Bounds on BHe₂⁷⁺ (line with spacings R and 3R/2, R = 0.8 bohr) carried over from other molecules

Two electrons move in the continuum around fixed nuclei: He(1), He(2) and B lie on a line in that order, with spacings R and 3R/2, where R = 0.8. In atomic units Ĥ = h₁ + h₂ + 1/r₁₂, with h = −∇²/2 − 2/r_He(1) − 2/r_He(2) − 5/r_B. Energies omit the nuclear repulsion, 4/0.8 + 10/1.2 + 10/2 ≈ 18.333. The point group is C∞v, of whose rotations about the z axis only multiples of 45° are used to sort the states. How well do certified results for other charges and sizes bound the energy E of its lowest singlet and triplet, with no new integral?

Bounds are rounded outwards (lower ones down, upper ones up), with L/κ and its weighted sum rounded down and the cost of missing charge up. Percentages come from the printed numbers.

Let another molecule have the certified lower bound L, and fit on some of these centres when enlarged κ times. Scaling gives κT − ΣZ/r + 1/r₁₂ ≥ L/κ with its charges Z, where T is the kinetic energy. From a library of solved molecules of comparable charge and size, a linear program picks some, with weights w that use no more repulsion than Ĥ has (Σw ≤ 1), and leave a share t = 1 − Σwκ ≥ 0 of T. If charges totalling z are missing once w is rounded down, they and tT are bounded like a hydrogenic atom, which costs z²/t for singlets and 5z²/(8t) for triplets. Then E is at least Σ wL/κ less that cost. Each row names a molecule, its charges and the centres that it is put on, and κ is the first two centres' distance here over that in the molecule (rounded up if irrational).

singlets of diatomics | L | κ | Z at He(1) | Z at He(2) | Z at B | L/κ | w
BeLi⁵⁺ (4, 3) on B, He(2) | −18.705 | 1.2/1.25 = 0.96 | 0 | 3 | 4 | −19.485 | 0.162
BeLi⁵⁺ (4, 3) on B, He(1) | −16.063 | 2/2.5 = 0.8 | 3 | 0 | 4 | −20.079 | 0.524
NC¹¹⁺ (7, 6) on B, He(2) | −56.939 | 1.2/1 = 1.2 | 0 | 6 | 7 | −47.450 | 0.252
ON¹³⁺ (8, 7) on B, He(1) | −73.250 | 2/1 = 2 | 7 | 0 | 8 | −36.625 | 0.06
weighted sum |  | 0.99712 | 1.992 | 1.998 | 4.988 | −27.8329 | 0.998

With z = 0.008 + 0.002 + 0.012 and t = 0.00288, E ≥ −27.8329 − 0.1681 = −28.0010.

singlets of up to three centres | L | κ | Z at He(1) | Z at He(2) | Z at B | L/κ | w
BLiH⁷⁺ (1, 3, 5) on He(1), He(2), B | −28.114 | 0.8/0.8 = 1 | 1 | 3 | 5 | −28.114 | 0.5
BLiH⁷⁺ (3, 1, 5) on He(1), He(2), B | −26.722 | 0.8/0.8 = 1 | 3 | 1 | 5 | −26.722 | 0.5
weighted sum |  | 1 | 2 | 2 | 5 | −27.4180 | 1

No charge is missing, so E ≥ −27.4180. From above, the library's best singlet trial function for this shape, that of BLiH⁷⁺ (3, 1, 5) on He(1), He(2), B, with κ = 1, has T ≤ 21.950, 1/r₁₂ ≤ 2.805 and Σ1/r ≥ 1.008 at He(1), 1.692 at He(2) and 9.351 at B, so E ≤ 21.950 + (2.805 − 2·1.008 − 2·1.692 − 5·9.351) ≤ −27.400.

triplets of diatomics | L | κ | Z at He(1) | Z at He(2) | Z at B | L/κ | w
NeB¹³⁺ (10, 5) on B, He(1) | −76.907 | 2/1 = 2 | 5 | 0 | 10 | −38.454 | 1/49
BeHe⁴⁺ (4, 2) on B, He(1) | −11.689 | 2/3 = 2/3 | 2 | 0 | 4 | −17.534 | 9/49
BeLi⁵⁺ (4, 3) on B, He(1) | −14.909 | 2/2.5 = 0.8 | 3 | 0 | 4 | −18.637 | 24/49
BLi⁶⁺ (5, 3) on B, He(1) | −19.815 | 2/2.5 = 0.8 | 3 | 0 | 5 | −24.769 | 1/49
N₂¹²⁺ (7, 7) on He(2), B | −65.329 | 1.2/0.8 = 1.5 | 0 | 7 | 7 | −43.553 | 2/7
weighted sum |  | 1 | 2 | 2 | 5 | −26.0829 | 1

No charge is missing, so E ≥ −26.0829.

triplets of up to three centres | L | κ | Z at He(1) | Z at He(2) | Z at B | L/κ | w
BLiH⁷⁺ (1, 3, 5) on He(1), He(2), B | −24.514 | 0.8/0.8 = 1 | 1 | 3 | 5 | −24.514 | 0.25
BeHe₂⁶⁺ (2, 2, 4) on He(1), He(2), B | −16.186 | 0.8/1 = 0.8 | 2 | 2 | 4 | −20.233 | 0.625
NeBe¹²⁺ (10, 4) on B, He(1) | −71.957 | 2/1 = 2 | 4 | 0 | 10 | −35.979 | 0.125
weighted sum |  | 1 | 2 | 2 | 5 | −23.2715 | 1

No charge is missing, so E ≥ −23.2715. From above, the library's best triplet trial function for this shape, that of BeHe₂⁶⁺ (2, 2, 4) on He(1), He(2), B, with κ = 0.8, has T ≤ 10.558, 1/r₁₂ ≤ 0.592 and Σ1/r ≥ 1.787 at He(1), 2.678 at He(2) and 4.600 at B, so E ≤ 10.558/0.8² + (0.592 − 2·1.787 − 2·2.678 − 5·4.600)/0.8 ≤ −22.675.

Solving this system directly shows the losses. In brackets is each bound's distance from the direct upper bound, relative to the ionization energy (the ion's ground energy, from a separate trial function, less this level's upper bound: −15.182 + 27.410 = 12.228 for ¹Σ⁺, −15.182 + 22.798 = 7.616 for ³Σ⁺):

spin | direct enclosure | direct, without electron repulsion | carried lower bounds | carried upper bound
singlet | [−27.4102989, −27.4102492] | −30.368 (24%) | −28.0010 (4.8%), −27.4180 (0.063%) | −27.400 (0.084%)
triplet | [−22.798788, −22.798604] | −23.606 (11%) | −26.0829 (43%), −23.2715 (6.2%) | −22.675 (1.6%)

The carried bounds alone put the triplet at least 4.1285 above the singlet.